A one-dimensional cluster ABCD with contact forces

The real line holds one particle A of mass 1, one particle B of mass 5, one particle C of mass 5 and one particle D of mass 1. H = Σpᵢ²/2mᵢ + Σgᵢⱼδ(xᵢ − xⱼ) over six pairs (ħ = 1), where g(AB) = −1, g(AC) = −4, g(AD) = 2, g(BC) = 0, g(BD) = −4 and g(CD) = −2. Is ABCD stable, and where is the bottom E of its spectrum?

Decimal bounds, including those on the margin of stability, are rounded outwards (lower ones down, upper ones up). Percentages come from the printed bounds.

A pair of reduced mass μ has the cusp exp(−κ|x|), with κ = −μg: κ(AB) = 1 × 5/6 = 5/6, κ(AC) = 4 × 5/6 = 10/3, κ(AD) = −2 × 1/2 = −1, κ(BC) = 0 × 5/2 = 0, κ(BD) = 4 × 5/6 = 10/3 and κ(CD) = 2 × 5/6 = 5/3. So AB is bound at −½ × 5/6 × 1 = −5/12, AC is bound at −½ × 10/3 × 4 = −20/3, BD is bound at −½ × 10/3 × 4 = −20/3 and CD is bound at −½ × 5/3 × 2 = −5/3.

Hall–Post: the internal kinetic energy is the sum of the pairs' relative ones with weights (mᵢ + mⱼ)/12, and each weight divides that pair's energy. Dropping the AD repulsion leaves E ≥ −(5/12)/(1/2) − (20/3)/(1/2) − (20/3)/(1/2) − (5/3)/(1/2) = −185/6 ≥ −30.8334.

Barta: E is at least the least Hψ/ψ of any positive ψ. The product ψ of the six cusps cancels every δ, and decays in each gap at the rate a = Σκ of the pairs spanning it. With vᵢ = −∂ᵢ ln ψ/mᵢ, the twelve orderings up to reflection have
ordering | a | v | Hψ/ψ = −Σ½mv² | probability
ABCD | 19/6, 17/3, 4 | −19/6, −1/2, 1/3, 4 | −167/12 | 0.0581
ABDC | 19/6, 17/3, 5 | −19/6, −1/2, 2/3, 1 | −301/36 | 0.0465
ACBD | 19/6, 3/2, 4 | −19/6, 1/3, −1/2, 4 | −167/12 | 0.2195
ACDB | 19/6, 3/2, 25/6 | −19/6, 1/3, −8/3, 5/6 | −127/12 | 0.2107
ADBC | 19/6, 55/6, 5 | −19/6, −6, 5/6, 1 | −109/4 | 0.0287
ADCB | 19/6, 55/6, 25/6 | −19/6, −6, 1, 5/6 | −109/4 | 0.0345
BACD | 25/6, 17/3, 4 | −5/6, −3/2, 1/3, 4 | −401/36 | 0.0442
BADC | 25/6, 17/3, 5 | −5/6, −3/2, 2/3, 1 | −67/12 | 0.0353
BCAD | 25/6, 55/6, 4 | −5/6, −1, 31/6, 4 | −307/12 | 0.0273
BDAC | 25/6, 3/2, 5 | −5/6, 8/3, −7/2, 1 | −167/12 | 0.1335
CABD | 5, 3/2, 4 | −1, 7/2, −1/2, 4 | −69/4 | 0.1390
CBAD | 5, 55/6, 4 | −1, −5/6, 31/6, 4 | −307/12 | 0.0227
The least value, in ADBC and ADCB, proves E ≥ −109/4 = −27.2500. The probabilities go as 1/Πa, and averaging with their unrounded values gives E ≤ −14.4291.

The v need not be a gradient. Squaring ∂ᵢ + mᵢvᵢ proves E ≥ −max Σ½mv² whenever the separation speeds of two neighbours, before and after their exchange, add up to at least −2g: 2 for AB, 8 for AC, −4 for AD, 0 for BC, 8 for BD and 4 for CD. The optimum rounds to this, with v reversed and negated in mirror images.
ordering | v | Σ½mv²
ABCD | −3.41, −0.4, 0.22, 4.32 | 15.66625
ABDC | −3.2, −1.18, 1.61, 1.51 | 15.5973
ACBD | −3.56, 0.24, −0.38, 4.2 | 15.6618
ACDB | −3.99, −0.31, −1.92, 1.5 | 15.6685
ADBC | −2.24, −4.63, 0.58, 0.8 | 15.66825
ADCB | −1.83, −4.83, 0.78, 0.56 | 15.6439
BACD | −1.24, −2.25, 0.93, 3.76 | 15.6063
BADC | −1.58, −1.6, 0.61, 1.78 | 15.62805
BCAD | −0.7, −0.74, 4.08, 3.08 | 15.6604
BDAC | −1.08, 3, −3.21, 1.11 | 15.6483
CABD | −1.26, 2.94, −0.09, 3.83 | 15.6455
CBAD | −0.73, −0.69, 4.34, 2.73 | 15.66675
In ACBD, for instance, AC has 3.8 + 4.2 = 8 with CABD, CB has −0.62 + 0.62 = 0 with ABCD and BD has 4.58 + 3.42 = 8 with ACDB. Hence E ≥ −15.6685.

For an upper bound, let the rate in a gap depend freely on the two groups that it separates: a = 3.4 for A–BCD, 5.3 for B–ACD, 5.9 for C–ABD, 3.9 for D–ABC, 7.1 for AB–CD, 2.8 for AC–BD and 8.3 for AD–BC.
ordering | probability, rounded to sum to 1 | v | Σ½mv² | contacts Σga
ABCD | 0.0840 | −3.4, −0.74, 0.64, 3.9 | 15.78 | −3.4 − 7.8 = −11.2
ABDC | 0.0555 | −3.4, −0.74, 1.2, 1.18 | 11.35 | −3.4 − 28.4 − 11.8 = −43.6
ACBD | 0.2131 | −3.4, 0.12, −0.22, 3.9 | 13.54 | −13.6 − 15.6 = −29.2
ACDB | 0.1568 | −3.4, 0.12, −2.5, 1.06 | 11.75 | −13.6 − 5.6 − 21.2 = −40.4
ADBC | 0.0475 | −3.4, −4.9, 0.48, 1.18 | 21.84 | 6.8 − 33.2 = −26.4
ADCB | 0.0529 | −3.4, −4.9, 0.6, 1.06 | 21.49 | 6.8 − 16.6 = −9.8
BACD | 0.0539 | −1.06, −1.8, 0.64, 3.9 | 13.06 | −5.3 − 28.4 − 7.8 = −41.5
BADC | 0.0356 | −1.06, −1.8, 1.2, 1.18 | 8.630 | −5.3 + 14.2 − 11.8 = −2.9
BCAD | 0.0461 | −1.06, −0.6, 4.4, 3.9 | 20.99 | −33.2 + 7.8 = −25.4
BDAC | 0.0904 | −1.06, 2.5, −3.1, 1.18 | 14.22 | −21.2 + 5.6 − 23.6 = −39.2
CABD | 0.1228 | −1.18, 3.1, −0.22, 3.9 | 16.01 | −23.6 − 2.8 − 15.6 = −42
CBAD | 0.0414 | −1.18, −0.48, 4.4, 3.9 | 21.34 | −8.3 + 7.8 = −0.5
The unrounded entries give E ≤ −14.9490, and sums of 3, 8 and 24 such functions give −15.0150, −15.0874 and −15.1350 (1.1 s).

Against E ≤ −15.1350, relative gaps are 104% for Hall–Post, 80% for Barta and 3.4% for the unrounded v, whose bound is −15.6522 (30 ms). Dropping the AD repulsion lowers that to −18.581. Uncertified, the optimum's multipliers (and the trial state) give probability 0.205 (0.200) to ACBD, 0.115 (0.147) to ACDB and 0.115 (0.122) to CABD, the trial state's three likeliest orderings, while ⟨δ⟩ is 1.70 (1.68) for AB, 3.19 (3.23) for AC, 1.04 (1.18) for AD, 1.89 (2.21) for BC, 3.53 (3.44) for BD and 2.40 (2.11) for CD.

The same bound on the fragments gives thresholds of −40/3 for AC + BD, at least −10.0842 for A + BCD, at least −7.7442 for D + ABC, at least −6.9557 for B + ACD, at least −6.6667 for C + ABD, −25/12 for AB + CD and 0 for AD + BC. So ABCD is stable, by at least 1.8016 and at most 2.3189, against AC + BD.